Pairing of 8 active protons in the orbits above ¹³²Sn: quasi-spin bounds

Above a frozen core, the model keeps four levels (g7/2, d5/2, d3/2, h11/2) at ε = 0, 1, 2.4, 2.8 MeV, with room for Ω = 4, 3, 2, 6 time-reversed pairs. All 8 protons are paired (seniority 0). With p_j pairs in level j, and S₊ = Σ S_j₊ creating a pair in any state,
H = 2 p₂ + 4.8 p₃ + 5.6 p₄ − G S₊S₋, G = 1 MeV.
Bound the lowest energy E in this sector.

Bounds are rounded outwards (lower ones down, upper ones up), and the terms that go into them to the safe side. Gaps come from the printed numbers, unless stated otherwise.

The levels are quasi-spins 2, 3/2, 1, 3, with S_j₊S_j₋ = p_j(Ω_j − p_j + 1). The Fermi sea p = (4, 0, 0, 0) gives E ≤ 0 − 1·(4·1) = −4. The total quasi-spin is ≤ 15/2, so its Casimir gives S₊S₋ ≤ 4·12 = 48 and E ≥ 0 − 1·48 = −48. The state φ that attains 48 fills each level to 4/15, and has energy (4/15)·49.2 − 48 ≤ −34.8.

Pair vibrations (RPA). Close the lowest level, with four pairs and energy 0. Let b = S_j₋/√Ω_j above and S_j₊/√Ω_j below. Then b†b is at most the number of excitations and [b, b†] ≤ 1, so Bogoliubov's sum of squares for true bosons, if stable, still bounds H from below. Give the bosons the coupling 0.11, and bound the other 0.89 of G by the Casimir. The modes solve
4/z + 3/(2 − z) + 2/(4.8 − z) + 6/(5.6 − z) = 1/0.11.
At z = 0.85 the left side is at most 4.706 + 2.609 + 0.507 + 1.264 < 1/0.11, so this chemical potential is stable, and the root below that is ≤ 0.85. Its shift from the closed level gives the zero-point energy, so E ≥ 0 − (0.85 − 0) − 0.89·48 ≥ −43.6.

Schur complement. The state φ draws 4 of 15 places without replacement, so its energy variance is (4·11/14)·[246.24/15 − (49.2/15)²] ≤ 17.79. Orthogonal to φ the quasi-spin is ≤ 13/2, so S₊S₋ ≤ 3·11 and H ≥ 0 − 1·33 = −33. The lower root of (−34.88 − E)(−33 − E) = 17.79 gives E ≥ −38.27.

Barta. No off-diagonal element of H is positive, so E is at least the least local energy Hψ/ψ of any ψ > 0. With the amplitude Π x_j^p_j on each placement of the 4 pairs, Hψ/ψ = Σ 2ε_j p_j − G[4 + (Σ p_j/x_j)(Σ (Ω_j − p_j) x_j)]. For x = 1, 0.857, 0.716, 0.684, the five lowest of the 30 fillings p and the highest are
(4, 0, 0, 0): 0 − 1·(4 + 4·8.107) ≥ −36.428
(1, 3, 0, 0): 6 − 1·(4 + 4.500584·8.536) ≥ −36.417
(0, 0, 2, 2): 20.8 − 1·(4 + 5.7173·9.307) ≥ −36.411
(0, 0, 1, 3): 21.6 − 1·(4 + 5.78262·9.339) ≥ −36.404
(0, 0, 0, 4): 22.4 − 1·(4 + 5.848·9.371) ≥ −36.402
(2, 0, 0, 2): 11.2 − 1·(4 + 4.924·8.739) ≥ −35.831
So E ≥ −36.428.

Two-level pieces. Write H as a sum of three pieces, each with one step of the spectrum and a share of G, so that E is at least the sum of their minima. With q pairs above level k, a piece is tridiagonal in q, for two quasi-spins that Perron–Frobenius makes maximal.
k | piece | quasi-spins | q | lowest ≥
1 | 2 q − 0.35 S₊S₋ | 2, 11/2 | 0 to 4 | −11.444
2 | 2.8 q − 0.51 S₊S₋ | 7/2, 4 | 0 to 4 | −19.312
3 | 0.8 q − 0.14 S₊S₋ | 9/2, 3 | 0 to 4 | −5.659
Piece 1 has diagonal (−1.4, −3.95, −5.1, −4.85, −3.2) and off-diagonal −0.35·(√44, √120, √162, √128). Shifted by 11.444, its pivots are 10.0, 6.96, 4.23, 1.90, 0.0077 > 0.
Piece 2 has diagonal (−8.16, −8.93, −7.66, −4.35, 1) and off-diagonal −0.51·(√128, √210, √216, √140). Shifted by 19.312, its pivots are 11.2, 7.40, 4.27, 1.80, 0.046 > 0.
Piece 3 has diagonal (−3.36, −2.98, −2.04, −0.54, 1.52) and off-diagonal −0.14·(12, √210, √192, √108). Shifted by 5.659, its pivots are 2.30, 1.45, 0.783, 0.313, 0.41 > 0.
Summing all three, E ≥ −36.415.

The projected BCS state (S₁₊ + 0.87 S₂₊ + 0.72 S₃₊ + 0.68 S₄₊)⁴|0⟩/4! has a squared norm of about 265, the t⁴ coefficient of (1 + t)⁴ (1 + 0.7569 t)³ (1 + 0.5184 t)² (1 + 0.4624 t)⁶. It has ⟨p⟩ ≈ 1.46, 0.895, 0.442, 1.20 and, from unrounded values, Σ 2ε_j⟨p_j⟩ ≤ 10.6495 and ⟨S₊S₋⟩ ≥ 46.7387, so E ≤ 10.6495 − 1·46.7387 ≤ −36.089. Barta's least and greatest local energies Hψ/ψ for a converged ψ > 0 (30 components, 10 ms) give −36.091 ≤ E ≤ −36.090, with ⟨p⟩ ≈ 1.46, 0.887, 0.440, 1.21. That upper bound is a gain of 32.09 MeV on the sea, of which this projected state misses 0.0031%.

The column G = 1 gives the gap from each lower bound above to −36.090, as a share of that gain. The other two use their own gains, and retuned, unrounded bounds.
method | G = 0.25 | G = 1 | G = 4 | time
Casimir | 321% | 37% | 7.9% | <1 ms
bosons | 150% | 23% | 5.1% | 40 ms
Schur | 239% | 6.8% | 0.048% | <1 ms
Barta | 33% | 1.1% | 0.048% | 10 ms
two-level pieces | 37% | 1.0% | 0.048% | 30 ms